LiHe₃⁸⁺ as a triangle with a tail: a lower bound from the local energy, built term by term

An electron moves around these fixed nuclei, with positions (x, y, z) in bohr:
  1: charge 3 at (0.044, 0, 0)
  2: charge 2 at (−0.302, 0.2, 0)
  3: charge 2 at (−0.302, −0.2, 0)
  4: charge 2 at (0.453, 0, 0)
E is the ground-state energy. In atomic units, without the constant repulsion between the nuclei, H = −∇²/2 + V, where V is the sum over the nuclei of −(charge)/(distance from the nucleus). Write Δ for ∇².
A variational calculation with many Gaussians gives E ≈ −18.17 (computed). The task is to prove a lower bound without a basis set.

Terms that are alike share a coefficient, and are written as sums:
  Σ is over all the nuclei
  Σ_A is over nucleus 1
  Σ_B is over nuclei 2 and 3
  Σ_C is over nucleus 4
  Σ_K is over the pairs (1, 2) and (1, 3), 0.40 apart
  Σ_L is over the pair (1, 4), 0.41 apart
  Σ_M is over the pair (2, 3), 0.40 apart
  Σ_T is over the triple (1, 2, 3)
Inside a sum, a, b and d are the electron's distances from the first, second and third nucleus. So |∇a| = 1 and Δa = 2/a, and c = ∇a·∇b is the cosine of the angle between the directions to the two nuclei. Also r² = x² + y² + z².

The local energy of φ = exp(−S) is
  W = Hφ/φ = V + ΔS/2 − |∇S|²/2.
For any state ψ, integration by parts gives ⟨ψ|H − W|ψ⟩ = ∫|∇ψ − ψ∇φ/φ|²/2 ≥ 0, so E ≥ inf W (Barta's inequality). Here S must be finite inside the region. It may have cusps, but no kink across a surface, which would add a delta function to W. W is concave in the coefficients of S, so optimizing them is a convex problem with one constraint for each configuration, and only a few constraints are active. Adding a multiple of f to S changes W at the rate Δf/2 − ∇S·∇f. It can raise the best bound by at most its coefficient times the sum of these rates, weighted by the active constraints' Lagrange multipliers. Limits are for ε → 0⁺. Where W diverges, the constraint is that its leading coefficient is not negative, and the rates are those of that coefficient. The rates use the printed coefficients. Multipliers and optimized values are only computed. The multipliers add up to 1, apart from those where W diverges, and negligible ones are left out. “Proved” means that W ≥ the bound was verified for all configurations by interval arithmetic on boxes, with 1/r as a coordinate far away, and with each pole bounded through its coefficient. Proved bounds are rounded down, and the gaps and their percentages come from the bounds and E as printed.

Start with S = α Σ_A(a) + β Σ_B(a) + γ Σ_C(a), a product of orbitals on all the nuclei. W's poles at the nuclei must not be negative, so α ≥ 3, β ≥ 2 and γ ≥ 2. But far away all the ∇a are parallel, so |∇S|² tends to at least 81, and the best bound is only −81/2. S needs each cusp only near its own nucleus.

Each new term comes from a scan of simple ones, with additive constants sized from the variational calculation. Every candidate in turn is added, with all the coefficients roughly optimized, and one is picked by how close its bound comes to the computed E, with a penalty for a long formula. The other candidates shown are sampled afterwards, favouring those that gain, but leaving out any that beat it or nearly tie. Pairs of the candidates shown are tried too, though some may be skipped. A pair is kept only if it looks clearly better than those tried that include the term picked and have no tiny coefficient. The search also tries dropping a term that it added earlier. These tries are reported only when they are adopted.

Round 1. About 310 candidates are tried for a term δf, including these:
  f = Σ_L((a − b)⁴), Δf = Σ_L(8(a − b)³/a − 8(a − b)³/b + 24(1 − c)(a − b)²).
  f = ln(Σ(exp(−3a))), for which, with m for the sum, ∇m = Σ((−3 exp(−3a))∇a), Δm = Σ((9 − 6/a) exp(−3a)) and Δf = Δm/m − |∇m|²/m².
  f = ln(0.03 Σ_A(exp(−2.5a)) + Σ_B(exp(−2.5a)) + Σ_C(exp(−2.5a))).
  f = Σ_K(a/(a + b)), Δf = Σ_K(2/(a(a + b)) − 2(2 + c)/(a + b)² − 2a/(b(a + b)²) + 4a(1 + c)/(a + b)³).
  f = ln(5 Σ_A(exp(−2.5a)) + Σ_B(exp(−2.5a)) + Σ_C(exp(−2.5a))).
With all the coefficients optimized again:
  f | best δ | bound
  Σ_L((a − b)⁴) | −3.9 | −30.3
  ln(Σ(exp(−3a))) | −1.0 | −19.1
  ln(0.03 Σ_A(exp(−2.5a)) + Σ_B(exp(−2.5a)) + Σ_C(exp(−2.5a))) | −1.3 | −20.0
  Σ_K(a/(a + b)) | no gain (meaning under about 1% of what is left to gain)
  ln(5 Σ_A(exp(−2.5a)) + Σ_B(exp(−2.5a)) + Σ_C(exp(−2.5a))) | −2.4 | −18.7
Keep ln(5 Σ_A(exp(−2.5a)) + Σ_B(exp(−2.5a)) + Σ_C(exp(−2.5a))), so that S = α Σ_A(a) + β Σ_B(a) + γ Σ_C(a) + δ ln(5 Σ_A(exp(−2.5a)) + Σ_B(exp(−2.5a)) + Σ_C(exp(−2.5a))).
With δ = −2.4, γ = 0.3, β = 0.45 and α = −1.85, E ≥ −18.68 is proved, which leaves a gap of 0.51 to the computed E.
At the optimum, the active constraints are:
  (1) (−0.192, 0.301, 0.135), 0.20 from nucleus 2: multiplier 0.8
  (2) (0.1, 0, 0.1), 0.11 from nucleus 1: multiplier 0.2

Round 2. About 260 candidates are tried for a term ηf, including these:
  f = ln(Σ_A(exp(−2.5a)) + 0.2 Σ_B(exp(−2.5a)) + Σ_C(exp(−2.5a))).
  f = y²/(0.1 + r²), Δf = 2/(0.1 + r²) − 14y²/(0.1 + r²)² + 8r²y²/(0.1 + r²)³.
  f = x²/(0.3 + r²)², Δf = 2/(0.3 + r²)² − 28x²/(0.3 + r²)³ + 24r²x²/(0.3 + r²)⁴.
  f = Σ_K(ln(a + b)), Δf = Σ_K(2/(a(a + b)) + 2/(b(a + b)) − 2(1 + c)/(a + b)²).
  f = x/(0.1 + r²)², Δf = 24r²x/(0.1 + r²)⁴ − 20x/(0.1 + r²)³.
  f = Σ_M(1/(0.1 + ab)), Δf = Σ_M(−2a/(b(0.1 + ab)²) − 2b/(a(0.1 + ab)²) − 2c/(0.1 + ab)² + 2a²/(0.1 + ab)³ + 2b²/(0.1 + ab)³ + 4abc/(0.1 + ab)³).
  f = y²/(0.3 + r²), Δf = 2/(0.3 + r²) − 14y²/(0.3 + r²)² + 8r²y²/(0.3 + r²)³.
With all the coefficients optimized again:
  f | rates at (1), (2) | weighted sum | best η | bound
  ln(Σ_A(exp(−2.5a)) + 0.2 Σ_B(exp(−2.5a)) + Σ_C(exp(−2.5a))) | 2.6, −8.4 | 0.4 | 0.25 | −18.56
  y²/(0.1 + r²) | −7.2, 8.3 | −4.1 | −0.0079 | −18.65
  x²/(0.3 + r²)² | 2.2, 2.2 | 2.2 | 0.0096 | −18.65
  Σ_K(ln(a + b)) | −7.4, 6.5 | −4.6 | −0.054 | −18.47
  x/(0.1 + r²)² | −30, −490 | −120 | −0.0014 | −18.58
  Σ_M(1/(0.1 + ab)) | 21, 19 | 21 | 0.0085 | −18.51
  y²/(0.3 + r²) | −3.8, 3.1 | −2.4 | −0.020 | −18.64
Keep Σ_K(ln(a + b)), so that S = α Σ_A(a) + β Σ_B(a) + γ Σ_C(a) + δ ln(5 Σ_A(exp(−2.5a)) + Σ_B(exp(−2.5a)) + Σ_C(exp(−2.5a))) + η Σ_K(ln(a + b)).
With η = −0.054, δ = −2.44, γ = 0.23, β = 0.52 and α = −1.724, E ≥ −18.48 is proved, which leaves a gap of 0.31.
At the optimum, the active constraints are:
  (1) (−0.177, 0.376, 0), 0.22 from nucleus 2: multiplier 0.603
  (2) (0.2, 0, 0.21), 0.26 from nucleus 1: multiplier 0.21
  (3) (−0.15, 0.15, 0), 0.16 from nucleus 2: multiplier 0.18
  (4) (0.67, 0, 0), 0.22 from nucleus 4: multiplier 0.007
  (5) (0.044 + ε, 0, 0), on nucleus 1: εW → α − 2.05δ + 5η − 3 (to three digits), multiplier 0.64

Round 3. About 240 candidates are tried for a term ζf, including these:
  f = Σ_K(ln(a² + b²)), Δf = Σ_K(12/(a² + b²) − 4a²/(a² + b²)² − 4b²/(a² + b²)² − 8abc/(a² + b²)²).
  f = Σ_T(abd/(a + b + d)²).
  f = ln(0.03 + r²), Δf = 6/(0.03 + r²) − 4r²/(0.03 + r²)².
  f = √(0.03 + r²), Δf = 3/√(0.03 + r²) − r²/((0.03 + r²)√(0.03 + r²)).
  f = Σ_A(a²/(1 + a)), Δf = Σ_A(6/(1 + a) − 6a/(1 + a)² + 2a²/(1 + a)³).
  f = ln(Σ(exp(−4a))), for which, with m for the sum, ∇m = Σ((−4 exp(−4a))∇a), Δm = Σ((16 − 8/a) exp(−4a)) and Δf = Δm/m − |∇m|²/m².
  f = Σ_B(ln(0.1 + a)), Δf = Σ_B(2/(a(0.1 + a)) − 1/(0.1 + a)²).
With all the coefficients optimized again:
  f | rates at (1), (2), (3), (4), (5) | weighted sum | best ζ | bound
  Σ_K(ln(a² + b²)) | −18, −15, 69, −22, 0 | −1.7 | no gain
  Σ_T(abd/(a + b + d)²) | −0.076, −0.16, 0.13, −0.50, 0.25 | 0.10 | 0.22 | −18.454
  ln(0.03 + r²) | −11, −7.3, 14, −13, 0 | −5.7 | −0.0046 | −18.447
  √(0.03 + r²) | −1.4, −0.14, 3.0, −3.8, 0 | −0.36 | −0.068 | −18.452
  Σ_A(a²/(1 + a)) | −0.54, 0.39, 1.4, −2.2, 0 | −0.0071 | no gain
  ln(Σ(exp(−4a))) | 2.9, 2.8, −9.6, 6.3, −2.5 | −0.95 | −0.14 | −18.369
  Σ_B(ln(0.1 + a)) | −6.1, −6.6, 21, −8.8, 0 | −1.3 | −0.034 | −18.444
Keep ln(Σ(exp(−4a))), so that S = α Σ_A(a) + β Σ_B(a) + γ Σ_C(a) + δ ln(5 Σ_A(exp(−2.5a)) + Σ_B(exp(−2.5a)) + Σ_C(exp(−2.5a))) + η Σ_K(ln(a + b)) + ζ ln(Σ(exp(−4a))).
With ζ = −0.14, η = −0.046, δ = −1.74, γ = 0.3, β = 0.518 and α = −0.687, E ≥ −18.378 is proved, which leaves a gap of 0.21.
At the optimum, the active constraints are:
  (1) (−0.2, 0, 0.24), 0.33 from nuclei 2 and 3: multiplier 0.36
  (2) (0.12, 0, 0.22), 0.23 from nucleus 1: multiplier 0.28
  (3) (0.62, 0, 0), 0.17 from nucleus 4: multiplier 0.15
  (4) (−0.15, 0.05, 0), 0.20 from nucleus 1: multiplier 0.13
  (5) (−0.29, 0.37, 0), 0.17 from nucleus 2: multiplier 0.08
  (6) (0.044 + ε, 0, 0), on nucleus 1: εW → α − 2.05δ + 5η − 2.5ζ − 3 (to three digits), multiplier 0.44

Round 4. About 210 candidates are tried for a term κf, including these:
  f = √(0.3 + r²), Δf = 3/√(0.3 + r²) − r²/((0.3 + r²)√(0.3 + r²)).
  f = x/(0.03 + r²), Δf = 8r²x/(0.03 + r²)³ − 10x/(0.03 + r²)².
  f = ln(Σ(1/(0.5 + a))), for which, with m for the sum, ∇m = Σ((−1/(0.5 + a)²)∇a), Δm = Σ(2/(0.5 + a)³ − 2/(a(0.5 + a)²)) and Δf = Δm/m − |∇m|²/m².
  f = Σ_L((a − b)⁴).
  f = ln(Σ(1/(0.5 + a)²)), for which, with m for the sum, ∇m = Σ((−2/(0.5 + a)³)∇a), Δm = Σ(6/(0.5 + a)⁴ − 4/(a(0.5 + a)³)) and Δf = Δm/m − |∇m|²/m².
With all the coefficients optimized again:
  f | rates at (1), (2), (3), (4), (5), (6) | weighted sum | best κ | bound
  √(0.3 + r²) | 0.39, 0.65, −2.6, 2.1, −1.2, 0 | 0.11 | 0.36 | −18.347
  x/(0.03 + r²) | 6.8, −20, 6.5, 160, −6.6, 0 | 18 | 0.0016 | −18.352
  ln(Σ(1/(0.5 + a))) | 0.79, 0.86, 2.3, −3.3, 1.5, −0.75 | 0.23 | 0.30 | −18.326
  Σ_L((a − b)⁴) | 0.040, 0.28, −1.2, −0.84, 0.12, −0.27 | −0.31 | −0.19 | −18.352
  ln(Σ(1/(0.5 + a)²)) | 2.2, 2.3, 3.7, −5.5, 2.5, −2.1 | 0.55 | 0.077 | −18.345
Keep ln(Σ(1/(0.5 + a))), so that S = α Σ_A(a) + β Σ_B(a) + γ Σ_C(a) + δ ln(5 Σ_A(exp(−2.5a)) + Σ_B(exp(−2.5a)) + Σ_C(exp(−2.5a))) + η Σ_K(ln(a + b)) + ζ ln(Σ(exp(−4a))) + κ ln(Σ(1/(0.5 + a))).
With κ = 0.3, ζ = −0.18, η = −0.04, δ = −1.755, γ = 0.31, β = 0.5387 and α = −0.623, E ≥ −18.331 is proved, which leaves a gap of 0.16.
At the optimum, the active constraints are:
  (1) (0.16, 0.19, 0.2), 0.30 from nucleus 1: multiplier 0.45
  (2) (−0.24, 0, 0.27), 0.34 from nuclei 2 and 3: multiplier 0.38
  (3) (−0.18, 0.12, 0), 0.15 from nucleus 2: multiplier 0.11
  (4) (0.6, 0, 0), 0.15 from nucleus 4: multiplier 0.04
  (5) (−0.27, 0.23, 0), 0.044 from nucleus 2: multiplier 0.02
  (6) (0.044 + ε, 0, 0), on nucleus 1: εW → α − 2.05δ + 5η − 2.5ζ − 0.751κ − 3 (to three digits), multiplier 0.79

Round 5. About 200 candidates are tried for a term νf, including these:
  f = Σ_C(ln(1 + a)), Δf = Σ_C(2/(a(1 + a)) − 1/(1 + a)²).
  f = Σ_L(1/(a + b)), Δf = Σ_L(−2/(a(a + b)²) − 2/(b(a + b)²) + 4(1 + c)/(a + b)³).
  f = Σ_L(1/(0.03 + ab)), Δf = Σ_L(−2a/(b(0.03 + ab)²) − 2b/(a(0.03 + ab)²) − 2c/(0.03 + ab)² + 2a²/(0.03 + ab)³ + 2b²/(0.03 + ab)³ + 4abc/(0.03 + ab)³).
  f = ln(Σ_A(exp(−4a)) + Σ_B(exp(−4a)) + 0.2 Σ_C(exp(−4a))).
  f = ln(0.03 + r²).
  f = x²/√(0.03 + r²), Δf = −7x²/((0.03 + r²)√(0.03 + r²)) + 3r²x²/((0.03 + r²)²√(0.03 + r²)) + 2/√(0.03 + r²).
  f = Σ_B(ln(1 + a)), Δf = Σ_B(2/(a(1 + a)) − 1/(1 + a)²).
With all the coefficients optimized again:
  f | rates at (1), (2), (3), (4), (5), (6) | weighted sum | best ν | bound
  Σ_C(ln(1 + a)) | 0.554, −1.06, 0.0215, 0.841, −0.268, 0 | −0.12 | −0.082 | −18.320
  Σ_L(1/(a + b)) | 7.5, 4.8, 1.9, 16, 2.6, −6.0 | 1.4 | 0.0028 | −18.322
  Σ_L(1/(0.03 + ab)) | 85, 43, 39, 250, 28, −450 | −290 | −0.00029 | −18.296
  ln(Σ_A(exp(−4a)) + Σ_B(exp(−4a)) + 0.2 Σ_C(exp(−4a))) | 5.88, 4.12, −12.8, 6.65, −52.8, −2.77 | −0.17 | no gain
  ln(0.03 + r²) | −9.7, −9.0, 14, −14, −3.1, 0 | −6.9 | −0.0089 | −18.280
  x²/√(0.03 + r²) | 0.63, −0.28, −1.1, −7.1, 0.28, 0 | −0.22 | no gain
  Σ_B(ln(1 + a)) | −2.31, −0.155, 8.18, −4.63, 18.4, 0 | −0.016 | no gain
Keep ln(0.03 + r²), so that S = α Σ_A(a) + β Σ_B(a) + γ Σ_C(a) + δ ln(5 Σ_A(exp(−2.5a)) + Σ_B(exp(−2.5a)) + Σ_C(exp(−2.5a))) + η Σ_K(ln(a + b)) + ζ ln(Σ(exp(−4a))) + κ ln(Σ(1/(0.5 + a))) + ν ln(0.03 + r²).
With ν = −0.009, κ = 0.4, ζ = −0.17, η = −0.03, δ = −1.84, γ = 0.333, β = 0.554 and α = −0.744, E ≥ −18.284 is proved, which leaves a gap of 0.11.

So far, S = −0.744 Σ_A(a) + 0.554 Σ_B(a) + 0.333 Σ_C(a) − 1.84 ln(5 Σ_A(exp(−2.5a)) + Σ_B(exp(−2.5a)) + Σ_C(exp(−2.5a))) − 0.03 Σ_K(ln(a + b)) − 0.17 ln(Σ(exp(−4a))) + 0.4 ln(Σ(1/(0.5 + a))) − 0.009 ln(0.03 + r²)
gives E ≥ −18.284. The gap is 0.63% of the binding energy, −E.

The search went further. Those steps are left out, as each gained little or was not proved, but they did lead to a better bound. The best one proved is E ≥ −18.269, which leaves a gap of 0.099, and comes from
  S = −0.746 Σ_A(a) + 0.5553 Σ_B(a) + 0.332 Σ_C(a) − 1.842 ln(5 Σ_A(exp(−2.5a)) + Σ_B(exp(−2.5a)) + Σ_C(exp(−2.5a))) − 0.031 Σ_K(ln(a + b)) − 0.17 ln(Σ(exp(−4a))) + 0.4 ln(Σ(1/(0.5 + a))) − 0.01 ln(0.03 + r²) − 0.00009x²/(0.03 + r²)².